The Ising ferromagnet in a field on the stacked kagome lattice, from its Lee–Yang zeros

The infinite stacked kagome lattice has sites A, B and C in each cell (r₁,r₂,r₃). The bonds are A–A(0,0,1), A–B, A–B(−1,0,0), A–C, A–C(0,−1,0), B–B(0,0,1), B–C, B–C(1,−1,0), C–C(0,0,1) and their translates, where a bare letter means cell 0. Relative to all spins up, each bond of unlike spins has weight u = e^(−2βJ) = 2/3, and each down spin z = e^(−2βh) = 1/4. Bound p = lim (ln Z)/N per site.

Bounds, including that on the zeros' angle, are rounded outwards (lower ones down, upper ones up). Gaps come from the printed numbers.

By Lee and Yang all zeros lie at z = e^(iθ), so p is the mean of g(x) = ½ ln(9/16 + (1/4)x) over x = 2 − 2cos θ in [0, 4], and g's derivatives alternate in sign. The cluster expansion p = Σ bₖzᵏ gives cₖ = ⟨cos kθ⟩ = −k bₖ, and then ⟨x⟩ = 2 − 2c₁, ⟨x²⟩ = 6 − 8c₁ + 2c₂, and so on.

A cell has three sites of coordination 6, nine bonds, two triangles and six four-rings. Expanding the density of down spins on Weitz's tree of self-avoiding walks gives:
b₁ = u⁶, so c₁ = −64/729
b₂ = 3u¹⁰ − (7/2)u¹², so c₂ ≈ −0.05010
b₃ = (2/3)u¹² + 13u¹⁴ − 34u¹⁶ + (62/3)u¹⁸, so c₃ ≈ −0.03567
b₄ = 10u¹⁶ + 51u¹⁸ − (549/2)u²⁰ + 365u²² − (607/4)u²⁴, so c₄ ≈ −0.02781
b₅ = 5u¹⁸ + 90u²⁰ + 73u²² − 1898u²⁴ + 4437u²⁶ − 3964u²⁸ + (6286/5)u³⁰, so c₅ ≈ −0.02322
b₆ = (2/3)u¹⁸ + 96u²² + (1670/3)u²⁴ − 1459u²⁶ − (20701/2)u²⁸ + (131104/3)u³⁰ − 65116u³² + 43822u³⁴ − (33754/3)u³⁶, so c₆ ≈ −0.02009
The next cₖ are about −0.0177, −0.0158.

For k = 0, 1, …, the moments mₖ = ⟨xᵏ⟩ begin 1, 1586/729, 3508646/531441, then about 22.1039, 77.5423, 279.550. The means of (4 − x)xᵏ begin 1330/729, 1116130/531441, then about 4.30463, 10.8734, 30.6196. These means, and the rules and series below, use the unrounded cₖ.

A Gauss, Radau or Lobatto rule replaces the spectrum by a few weighted nodes with the same moments up to order K, fixing none, one or both ends of x's range as nodes. The others are the roots of a polynomial that is orthogonal under the weight which vanishes at those ends. The rule integrates a Hermite interpolant of g, whose remainder has one sign, so rules with a node at 0 give lower bounds and the others upper bounds.
K = 1: Lobatto gives (665/1458) g(0) + (793/1458) g(4) ≈ −0.131 + 0.121, so p ≥ −0.010.
   Gauss gives g(1586/729), so p ≤ 0.051.
K = 2: Radau gives 0.2831 g(0) + 0.716914 g(3.03465) ≈ −0.08144 + 0.09983, so p ≥ 0.0183.
   Radau gives 0.64041 g(1.1512) + 0.3596 g(4) ≈ −0.05193 + 0.08024, so p ≤ 0.0284.
K = 3: Lobatto gives 0.19994 g(0) + 0.525372 g(2.04963) + 0.2747 g(4) ≈ −0.05752 + 0.01898 + 0.06130, so p ≥ 0.0227.
   Gauss, from the roots of x² − 4.14153x + 2.40811, gives 0.4618 g(0.6996) + 0.5382 g(3.442) ≈ −0.0703 + 0.0949, so p ≤ 0.0246.
K = 4: Radau, from the roots of x² − 5.05847x + 5.19069, gives 0.15175 g(0) + 0.41039 g(1.4309) + 0.437858 g(3.62757) ≈ −0.04366 − 0.01706 + 0.08425, so p ≥ 0.02353.
   Radau, from the roots of x² − 3.136271x + 1.250894, gives 0.356345 g(0.468974) + 0.42482 g(2.6673) + 0.218838 g(4) ≈ −0.068782 + 0.043855 + 0.048832, so p ≤ 0.02391.

Gaps are relative to the last row's midpoint, p ≈ 0.0237.
K | p ≥ | p ≤ | gap/p
5 | 0.023691 | 0.023769 | 0.33%
6 | 0.023723 | 0.023740 | 0.072%
7 | 0.0237300 | 0.0237337 | 0.016%
8 | 0.02373151 | 0.02373231 | 0.0034%
These rules and 8 exact moments took 2 s. Up to K = 1 the lower rules don't beat the trivial p ≥ 0. The cluster expansion begins with about 0.02195 + 0.001566 + 0.0001858 + 2.716×10⁻⁵ ≈ 0.02373. Over a range of z, until the bounds grow wide, K = 8 gives:
z | p ≥ | p ≤
1/10 | 0.009042 | 0.009043
1/4 | 0.023731 | 0.023733
1/2 | 0.05210 | 0.05249
3/4 | 0.082 | 0.095

The magnetization is M = ⟨(15/16)/(9/16 + (1/4)x)⟩. That function's derivatives have the opposite signs, so the K = 8 rules swap sides and give 0.948445 ≤ M ≤ 0.948460. The lowest node of the upper rule for p, x = 0.160, proves that zeros come within 0.403 radians of z = 1.